E⊗e Jahn–Teller model with spin–orbit splitting: bounds on ⟨a†a⟩

A doublet (σz = ±1, σ₊ = σ₋† = |↑⟩⟨↓|) couples to the two circular components a and b of an untruncated vibration. In units of a's quantum,
H = a†a + b†b + 2.5σz + 0.2(aσ₊ + a†σ₋) + 0.2(b†σ₊ + bσ₋).
Enclose ⟨a†a⟩ in the lowest of the states that H connects to |0,0,↓⟩ (no quanta in a, none in b).

Bounds are rounded outwards (lower ones down, upper ones up), and pivots are rounded down. Widths come from the printed numbers.

aσ₊ annihilates |0,0,↓⟩, and b†σ₊ and a†σ₋ alternately generate |0,0,↓⟩, |0,1,↑⟩, |1,1,↓⟩, |1,2,↑⟩, |2,2,↓⟩, …. In this chain d(n) = ⟨n|H|n⟩ and β(n) = ⟨n−1|H|n⟩², counting sites from 0.
|j,j,↓⟩: d(2j) = j + j − 2.5 = 2j − 2.5, β(2j) = 0.04j.
|j,j+1,↑⟩: d(2j+1) = j + (j+1) + 2.5 = 2j + 3.5, β(2j+1) = 0.04(j+1).
Thus d = −2.5, 3.5, −0.5, 5.5, 1.5, 7.5, 3.5, 9.5, … and β = 0, 0.04, 0.04, 0.08, 0.08, 0.12, 0.12, 0.16, ….

The lowest state is a trial state for H + εa†a, whose lowest level therefore obeys E(ε) ≤ E(0) + ε⟨a†a⟩. So E(0) is needed from above, and E(±ε) from below. The state ψ = (100, −3) has Σψ² = 10009 and Σdψ² = −25000 + 31.5 = −24968.5, and the links subtract 2(300√0.04) ≥ 120, so ⟨H⟩ ≤ (−24968.5 − 120)/10009 ≤ −2.5065. Its own value of a†a, (0)/10009 ≈ 0, is no bound.

For ε = 0.05, d(2j) = 2.05j − 2.5 and d(2j+1) = 2.05j + 3.5. For any weight q > 0, a link can lower the energy by at most qψ(n)² + (β/q)ψ(n−1)², by a completed square. So H ≥ diag R, with R(n) = d(n) − q(n) − β(n+1)/q(n+1) and q(0) = 0. The weights q(2j) = 1.6j and q(2j+1) = 1.6(j+1) give
R(2j) = 2.05j − 2.5 − 1.6j − 0.025 = 0.45j − 2.525,
R(2j+1) = 2.05j + 3.5 − 1.6(j+1) − 0.025 = 0.45j + 1.875.
Beyond site 3, R(n) ≥ R(4) = −1.625 ≥ x = −2.5068, so there the pivots of H − x, eliminated inwards by p(n) = d(n) − x − β(n+1)/p(n+1), are at least q(n). From q(4) = 3.2, rounding down:
p(3): 8.0568 − 0.08/3.2 → 8.0318
p(2): 2.0568 − 0.08/8.0318 → 2.0468
p(1): 6.0068 − 0.04/2.0468 → 5.9872
p(0): 0.0068 − 0.04/5.9872 → 0.0001
All are positive, so E(0.05) ≥ −2.5068.

For ε = −0.05, d(2j) = 1.95j − 2.5 and d(2j+1) = 1.95j + 3.5. The same q gives R(2j) = 0.35j − 2.525 and R(2j+1) = 0.35j + 1.875. Beyond site 3, R(n) ≥ R(4) = −1.825 ≥ x = −2.5068, and from q(4) = 3.2:
p(3): 7.9568 − 0.08/3.2 → 7.9318
p(2): 1.9568 − 0.08/7.9318 → 1.9467
p(1): 6.0068 − 0.04/1.9467 → 5.9862
p(0): 0.0068 − 0.04/5.9862 → 0.0001
So E(−0.05) ≥ −2.5068.

Hence ⟨a†a⟩ ≥ (−2.5068 + 2.5065)/0.05 = −0.006 (which is trivial) and ⟨a†a⟩ ≤ (−2.5065 + 2.5068)/0.05 = 0.006. With more digits in the energies, and ⟨a†a⟩ ≈ 1.12e-5 as the scale:
last site kept | ε | lower | upper | width/⟨a†a⟩
1 | ±0.1 | −0.00028 | 0.00028 | 50
1 | ±0.01 | −0.0028 | 0.0028 | 500
1 | ±0.001 | −0.028 | 0.028 | 5000
3 | ±0.1 | 0.0000106 | 0.0000118 | 0.11
3 | ±0.01 | 0.00001109 | 0.00001130 | 0.019
3 | ±0.001 | 0.0000107 | 0.0000117 | 0.089
5 | ±0.1 | 0.0000106 | 0.0000118 | 0.11
5 | ±0.01 | 0.00001113 | 0.00001127 | 0.013
5 | ±0.001 | 0.00001110 | 0.00001130 | 0.018

The curvature −E″(0) ≈ 1.1e-5 adds about 1.1e-5|ε| to the width at small ε, while errors in the energies are divided by |ε|. From the row with last site 5 and ε = ±0.01, 0.00001113 ≤ ⟨a†a⟩ ≤ 0.00001127.